Quantum Max Cut on the Möbius–Kantor graph, with weights

On 16 qubits, hᵢⱼ = (1 − SWAPᵢⱼ)/2 projects on a singlet. Bound the top eigenvalue λ of Σ w hᵢⱼ over the 24 edges:
w = 3 on 3–4, 3–8, 5–10, 9–10
w = 2 on 4–15, 5–6, 6–7, 7–8, 9–14, 10–11, 14–15
w = 1 on 1–2, 1–6, 1–16, 2–3, 2–13, 4–5, 7–12, 8–9, 11–12, 11–16, 12–13, 13–14, 15–16

Bounds are rounded outwards (lower ones down, upper ones up). Percentages come from the printed bounds, and the share of λ that the matching achieves is rounded down.

Any state's score bounds λ from below. A maximum cut, {1,3,5,7,9,11,13,15} | {2,4,6,8,10,12,14,16}, takes every edge, and scores 39/2 as a product state. Singlets on the matching 1–2, 3–4, 5–6, 7–8, 9–10, 11–16, 12–13, 14–15 leave 1/4 on the other edges, and score 15 + 24/4 = 21.

From above, a star of d edges has Σh ≤ (d+1)/2, so the positive parts of 2⟨h⟩ − 1 form a fractional matching. Its dual, yᵢ + yⱼ ≥ w with y = 3 on {10}, 2 on {4,6,8,14} and 1 on {2,3,12,16} (0 elsewhere), gives λ ≤ (39 + 15)/2 = 27.

Squares of Hermitian operators are nonnegative, and expand by h² = h and {hᵢⱼ, hᵢₖ} = (hᵢⱼ + hᵢₖ − hⱼₖ)/2. Images are under (1 13)(4 8)(5 9)(6 14)(7 15)(12 16).
  (7 − 4(h₁,₂ + h₂,₁₃) − 2h₂,₃)² = 49 − 28(h₁,₂ + h₂,₁₃) − 16h₂,₃ − 4(h₁,₃ + h₃,₁₃) − 8h₁,₁₃, weight 7
  (5 − h₂,₃ − 3(h₃,₄ + h₃,₈))² = 25 − 6h₂,₃ − 15(h₃,₄ + h₃,₈) − 1.5(h₂,₄ + h₂,₈) − 4.5h₄,₈, weight 13
  (5 − 3(h₃,₄ + h₄,₁₅) − h₄,₅)² = 25 − 15(h₃,₄ + h₄,₁₅) − 6h₄,₅ − 1.5(h₃,₅ + h₅,₁₅) − 4.5h₃,₁₅, weight 11, 2 images
  (7 − 4(h₃,₄ + h₄,₁₅) − 2h₄,₅)² = 49 − 28(h₃,₄ + h₄,₁₅) − 16h₄,₅ − 4(h₃,₅ + h₅,₁₅) − 8h₃,₁₅, weight 8, 2 images
  (5 − h₁,₆ − 3(h₅,₆ + h₆,₇))² = 25 − 6h₁,₆ − 15(h₅,₆ + h₆,₇) − 1.5(h₁,₅ + h₁,₇) − 4.5h₅,₇, weight 11, 2 images
  (7 − 2h₁,₆ − 4(h₅,₆ + h₆,₇))² = 49 − 16h₁,₆ − 28(h₅,₆ + h₆,₇) − 4(h₁,₅ + h₁,₇) − 8h₅,₇, weight 8, 2 images
  (9 − 5(h₅,₁₀ + h₉,₁₀) − 3h₁₀,₁₁)² = 81 − 45(h₅,₁₀ + h₉,₁₀) − 30h₁₀,₁₁ − 12.5h₅,₉ − 7.5(h₅,₁₁ + h₉,₁₁), weight 13
  (2 − (h₁,₁₆ + h₁₁,₁₆ + h₁₅,₁₆))² = 4 − 2(h₁,₁₆ + h₁₁,₁₆ + h₁₅,₁₆) − 0.5(h₁,₁₁ + h₁,₁₅ + h₁₁,₁₅), weight 97, 2 images
The weighted sum is ≥ 0, with constant 7×49 + 13×25 + 2×11×25 + 2×8×49 + 2×11×25 + 2×8×49 + 13×81 + 2×97×4 = 5165. Dropping non-edges, each coefficient of −h should reach 195w:
  1–2, 2–13: 7×28 = 196
  1–6, 13–14: 11×6 + 8×16 = 194, short by 1 each
  1–16, 12–13: 97×2 = 194, short by 1 each
  2–3: 7×16 + 13×6 = 190, short by 5
  3–4, 3–8: 13×15 + 11×15 + 8×28 = 584, short by 1 each
  4–5, 8–9: 11×6 + 8×16 = 194, short by 1 each
  4–15, 7–8: 11×15 + 8×28 = 389, short by 1 each
  5–6, 9–14: 11×15 + 8×28 = 389, short by 1 each
  5–10, 9–10: 13×45 = 585
  6–7, 14–15: 11×15 + 8×28 = 389, short by 1 each
  7–12, 15–16: 97×2 = 194, short by 1 each
  10–11: 13×30 = 390
  11–12, 11–16: 97×2 = 194, short by 1 each
Since h ≤ 1, λ ≤ (5165 + 23)/195 < 26.6052.

Diagonalization certifies 24.8682 ≤ λ ≤ 24.8683. Measured from the lower end, the stars are 8.6% off and these squares 7.0%. At level k of a hierarchy, a semidefinite program finds the best sum of squares of degree-k polynomials in Paulis or swaps:
  Pauli level 1 (66 moments): λ ≤ 39.0001, 57% off
  swap level 1 (2838 moments, 4 s): λ ≤ 25.3749, 2.0% off
  Pauli level 2 (2838 moments, 8 s): λ ≤ 25.0914, 0.90% off

Uncertified ⟨h⟩ at swap level 1 (in brackets, the top eigenstate), for one edge of each symmetry class: 0.70 (0.68) on 1–2, 0.52 (0.52) on 1–6, 0.68 (0.67) on 1–16, 0.47 (0.46) on 2–3, 0.71 (0.71) on 3–4, 0.49 (0.49) on 4–5, 0.67 (0.64) on 4–15, 0.69 (0.65) on 5–6, 0.68 (0.68) on 5–10, 0.68 (0.69) on 6–7, 0.55 (0.54) on 7–12, 0.57 (0.57) on 10–11, 0.67 (0.64) on 11–12.

By the printed squares alone, the matching achieves 21/26.6052 ≥ 78.9% of λ.